How low can the lattice energy of rigid-ion BaMoO₄ be, over all crystal structures?

Ions are modelled as classical hard spheres with central point charges: Ba²⁺ of radius 1.4 Å, Mo⁶⁺ of radius 0.45 Å and O²⁻ of radius 1.4 Å. Two ions that don't overlap have the energy Z_i Z_j/r, with r in Å, so the unit is e²/(4πε₀ Å), about 14.4 eV. The radii only define a model, which needn't reproduce a real compound. Bound E₀, the infimum of the Ewald energy per formula unit over all periodic arrangements with the composition BaMoO₄, at any density and with any cell.

Bounds are rounded outwards (lower ones down, upper ones up), and the separate crystals' energies up. Gaps come from the printed bounds, as does the final percentage saved, which is rounded up.

Onsager spreads each charge over its ion's surface. By Newton's theorem no pair energy changes, and the total with the self-energies Z²/(2R) is a nonnegative field energy. So E₀ ≥ −(4/1.4 + 36/0.45 + 16/1.4)/2 ≈ −(2.8571 + 80 + 11.4286)/2 ≥ −47.2. Shells of like sign may overlap, since that only lowers their repulsion. So the cations' shells can grow by δ if the anions' shrink by δ. The best δ solves 4/(1.4 + δ)² + 36/(0.45 + δ)² = 16/(1.4 − δ)², and δ = 0.67 gives E₀ ≥ −(4/2.07 + 36/1.12 + 16/0.73)/2 ≈ −(1.9324 + 32.1429 + 21.9178)/2 ≥ −28.00.

The contact distances are Ba–Ba 2.8, Ba–Mo 1.85, Ba–O 2.8, Mo–Mo 0.9, Mo–O 1.85, O–O 2.8, and the radius ratios are 1.00 and 0.32. Each structure type (or its antitype) below has its free parameters tuned within a range and is shrunk until ions touch. Only the nearest shells are listed.
type | O around Ba | O around Mo | touching, to 0.5% | volume (Å³) | E, at most
TlAlF₄ (c/a = 1.72) | 8 at 3.15, 8 at 3.94 | 6 at 1.98, 16 at 4.43 | O–O | 107 | −20.40
zircon (c/a = 0.88) | 8 at 2.81, 4 at 5.05 | 4 at 1.85, 4 at 4.09 | Ba–O, Mo–O, O–O | 125 | −19.93
The first is P4/mmm with a = 3.963 and c/a = 1.721, Ba at (1/2, 1/2, 1/2), Mo at (0, 0, 0), O at (0, 1/2, 0) and (0, 0, 0.29). Separate crystals, BaO (CsCl type, −2.518) + MoO₃ (ReO₃ type, −18.089), give −20.60, which is lower.
The TlAlF₄ type lies 7.6 above the better smearing bound. Overlapping shells account (from unrounded values) for under 0.1% (Ba–Ba), and field energy for the rest.

More generally, replace each pair energy by a smooth h_ij(r) that is no larger beyond contact. If the matrix of Fourier transforms ĥ_ij(k) is positive semidefinite, the sum of h over all pairs and self-pairs is a sum of squares over k, so E₀ ≥ −[h_BaBa(0) + h_MoMo(0) + 4h_OO(0)]/2. A semidefinite program takes h_ij as a Gaussian-smoothed pair energy plus a polynomial in r² times a Gaussian, and interval arithmetic verifies it. Its dual is the relaxed optimum, a set of neighbour shells (uncertified, and counted only above 0.02 neighbours) that no crystal need have. Gaps are relative to the best lattice energy found.
method | O touching Ba | O touching Mo | h_BaBa(0), h_MoMo(0), h_OO(0) | lower bound | gap | seconds (per Gaussian width)
ionic radii | – | – | 2.857, 80.000, 2.857 | −47.2 | 129% | –
shifted radii | – | – | 1.932, 32.143, 5.479 | −28.00 | 36% | –
degree 3 | 0 | 7.88 | 1.908, 22.570, 5.542 | −23.33 | 13% | 0.4
degree 7 | 2.2 | 7.11 | 1.607, 22.989, 5.198 | −22.70 | 10% | 0.4
degree 15 | 2.2 | 7.04 | 1.587, 22.921, 5.194 | −22.65 | 10% | 1.6
degree 23 | 2.2 | 7.04 | 1.5863, 22.9207, 5.1934 | −22.65 | 10% | 3.3
So −22.65 ≤ E₀ ≤ −20.60.

nearest shells | relaxed optimum | TlAlF₄ type
Ba around Ba | 5.92 at 6.49, 1.91 at 7.91 | 4 at 3.96, 4 at 5.61
Mo around Ba | 2.2 at 4.49, 1.39 at 6.92 | 8 at 4.41, 16 at 7.13
O around Ba | 2.2 at 2.80, 6.38 at 4.80 | 8 at 3.15, 8 at 3.94
Mo around Mo | 7.91 at 3.56, 6.61 at 4.43 | 4 at 3.96, 4 at 5.61
O around Mo | 7.04 at 1.85, 29.2 at 3.85 | 6 at 1.98, 16 at 4.43
O around O | 12.2 at 2.80, 13.3 at 4.28 | 6 at 2.80, 0.5 at 2.86
Without the hard cores between like charges, the bound falls to −25.13, and the optimum has O–O pairs at 1.96.

So forming BaMoO₄ from the separate crystals above can save at most 10% of their lattice energy.